Ground-state phase diagram of the hard-core lattice gas on the tetragonal lattice of chains

The infinite tetragonal lattice of chains consists of the integer points (x, y, z), with metric R² = 3x² + 3y² + z². Each site has an occupation n = 0 or 1, and H = Σ V nᵢnⱼ − Σ μ nᵢ, counting each pair once, with couplings labelled by symmetry class. No two particles may form a pair of class 1 or 2.

class | R² | example | pairs per site
1 | 1 | (0,0,0) to (0,0,1) | 1
2 | 3 | (0,0,0) to (1,0,0) | 2
3 | 4 | (0,0,0) to (1,0,1), Δz = ±1 | 4
3′ | 4 | (0,0,0) to (0,0,2), Δz = ±2 | 1
4 | 6 | (0,0,0) to (1,1,0) | 2

Bound the ground-state energy per site, E₀, for all real V₃, V₃′, V₄ and μ.

With spatial averages θ = ⟨n⟩ and P = ⟨nᵢnⱼ⟩, the energy per site is E = −μθ + 4V₃P₃ + V₃′P₃′ + 2V₄P₄. An inequality that holds in every state of a small cluster can be averaged over all the cluster's symmetry images. That makes it a linear constraint on these moments in any configuration, periodic or not. Below, a, b, c, … are the values on a cluster's sites, in order, and brackets give the classes of their pairs.

On the pair a (0,0,0), b (0,0,2) [in class 3′], L₁ = ⟨b(1−a)⟩ = θ − P₃′ ≥ 0.
On (0,0,0), (1,1,0) [in class 4], L₂ = ⟨a(1−b)⟩ = θ − P₄ ≥ 0.
On the triangle a (1,0,0), b (0,1,0), c (0,0,1) [ac, bc in class 3; ab in 4], the integer N = a+b−c has ⟨N⟩ = θ and ⟨N²⟩ = 3θ − 4P₃ + 2P₄, so N(N−1) ≥ 0 gives L₃ = θ − 2P₃ + P₄ ≥ 0.
On (0,0,0), (1,0,1), (0,0,2) [ab, bc in 3; ac in 3′], (a−b+c)(a−b+c−1) ≥ 0 gives L₄ = θ − 2P₃ + P₃′ ≥ 0.
On the square a (0,0,0), b (1,0,0), c (0,1,0), d (1,1,0) [ab, ac, bd, cd excluded; ad, bc in 4], N = a+b+c+d has ⟨N⟩ = 4θ and ⟨N²⟩ = 4θ + 4P₄, so (N−1)(N−2) ≥ 0 gives L₅ = 1 − 4θ + 2P₄ ≥ 0.
On the rectangle a (0,0,0), b (1,0,0), c (0,0,1), d (1,0,1) [ab, ac, bd, cd excluded; ad, bc in 3], N = a+b+c+d has ⟨N⟩ = 4θ and ⟨N²⟩ = 4θ + 4P₃, so (N−1)(N−2) ≥ 0 gives L₆ = 1 − 4θ + 2P₃ ≥ 0.
On a (0,0,0), b (1,0,0), c (0,1,0), d (1,1,0), e (0,0,1), f (1,0,1), g (0,1,1), k (1,1,1), l (0,0,2), add these lines, whose means follow the arrows:
  k − (a + b + c + d + e + f + g) → −6θ
  af + ag + be + bk + ce + ck + df + dg → 8P₃
  2al → 2P₃′
  ad + bc + fg − ek → 2P₄
  bg + cf + de − ak − 2kl → 0, in a further class 5′, with R² = 7
Over 61 allowed states the least sum is −1, so L₇ = 1 − 6θ + 8P₃ + 2P₃′ + 2P₄ ≥ 0.
On the sites of L₇, add:
  −2(a + b + c + d + e + f + g) → −14θ
  af + ag + be + bk + ce + ck + df + dg → 8P₃
  2al → 2P₃′
  ad + bc + fg − ek → 2P₄
  bg + cf + de − ak − 2kl → 0, in class 5′
Over 61 allowed states the least sum is −3, so L₈ = 3 − 14θ + 8P₃ + 2P₃′ + 2P₄ ≥ 0.

These, with the obvious P₃ ≥ 0, P₃′ ≥ 0 and P₄ ≥ 0, enclose a polytope with 11 vertices. As E is linear, its least value at a vertex bounds E₀ from below.

vertex | k with Lₖ = 0 | θ | P₃ | P₃′ | P₄ | E
I | 1, 2, 3, 4 | 0 | 0 | 0 | 0 | 0
II | 1, 2, 3, 4, 5, 6 | 1/2 | 1/2 | 1/2 | 1/2 | (4V₃ + V₃′ + 2V₄ − μ)/2
III | 4, 5, 6, 8 | 1/3 | 1/6 | 0 | 1/6 | (2V₃ + V₄ − μ)/3
IV | 1, 3, 5 | 1/4 | 1/8 | 1/4 | 0 | (2V₃ + V₃′ − μ)/4
V | 5, 7, 8 | 1/4 | 1/16 | 0 | 0 | (V₃ − μ)/4
VI | 1, 2, 6 | 1/4 | 0 | 1/4 | 1/4 | (V₃′ + 2V₄ − μ)/4
VII | 1, 5, 6, 7, 8 | 1/4 | 0 | 1/4 | 0 | (V₃′ − μ)/4
VIII | 2, 6, 7, 8 | 1/4 | 0 | 0 | 1/4 | (2V₄ − μ)/4
IX | 2, 4, 6 | 1/3 | 1/6 | 0 | 1/3 | (2V₃ + 2V₄ − μ)/3
X | 7 | 1/6 | 0 | 0 | 0 | −μ/6
XI | 3, 4, 5 | 1/4 | 1/8 | 0 | 0 | (2V₃ − μ)/4

Periodic structures realize these:
I: the empty lattice.
II: particles only where x + y + z ≡ 0 mod 2 (2-site cell, space group I4/mmm).
III: particles only where x + y − z ≡ 0 mod 3 (3-site cell, space group C2/m).
IV: particles only at (0,0,0), with periods (1,0,1), (0,0,2), (0,2,0) (4-site cell, space group Cmmm).
V: particles only where x + 2y − z ≡ 0 mod 4 (4-site cell, space group C2/m).
VI: particles only at (0,0,0), with periods (0,0,2), (1,1,0), (1,−1,0) (4-site cell, space group P4/mmm).
VII: particles only at (0,0,0), with periods (0,0,2), (1,1,1), (1,−1,1) (4-site cell, space group I4/mmm).
VIII: particles only where 2x + 2y + z ≡ 0 mod 4 (4-site cell, space group I4/mmm).
IX: particles only where 3x + 3y + 2z ≡ 0, 1 mod 6 (6-site cell, space group P4/nmm).
X: particles only where 2x + 3y − z ≡ 0 mod 6 (6-site cell, space group C2/m).
XI: particles only at (0,0,0), (0,1,1), with periods (1,1,2), (1,−1,2), (−1,1,2) (8-site cell, space group I4₁/amd).

As all 11 are realized, the bound is always exact. A realized vertex is a ground state wherever no adjacent vertex (in brackets) is lower, for example:
IX: μ ≥ 2V₃ + 2V₄ (I), 8V₃ + 3V₃′ + 2V₄ ≥ μ (II), V₄ ≤ 0 (III), μ ≥ 8V₃ + 2V₄ (VIII).
X: μ ≥ 0 (I), 3V₃ ≥ μ (V), 3V₃′ ≥ μ (VII), 6V₄ ≥ μ (VIII).
XI: μ ≥ 2V₃ (I), 6V₃ + 2V₃′ + 4V₄ ≥ μ (II), 2V₃ + 4V₄ ≥ μ (III), V₃′ ≥ 0 (IV), V₃ ≤ 0 (V).

The last table starts from the box in which each moment has its own range, and admits the Lₖ by cluster size. It counts the region's vertices and those that a structure realizes. The searches whose results were kept took 0.3 s, with candidate clusters and inequalities already listed.

inequalities | vertices | realized | relative volume
none | 16 | 1 | 704
up to 2 sites | 10 | 1 | 235
up to 3 sites | 9 | 1 | 117
up to 4 sites | 10 | 9 | 1.02
up to 9 sites | 11 | 11 | 1.00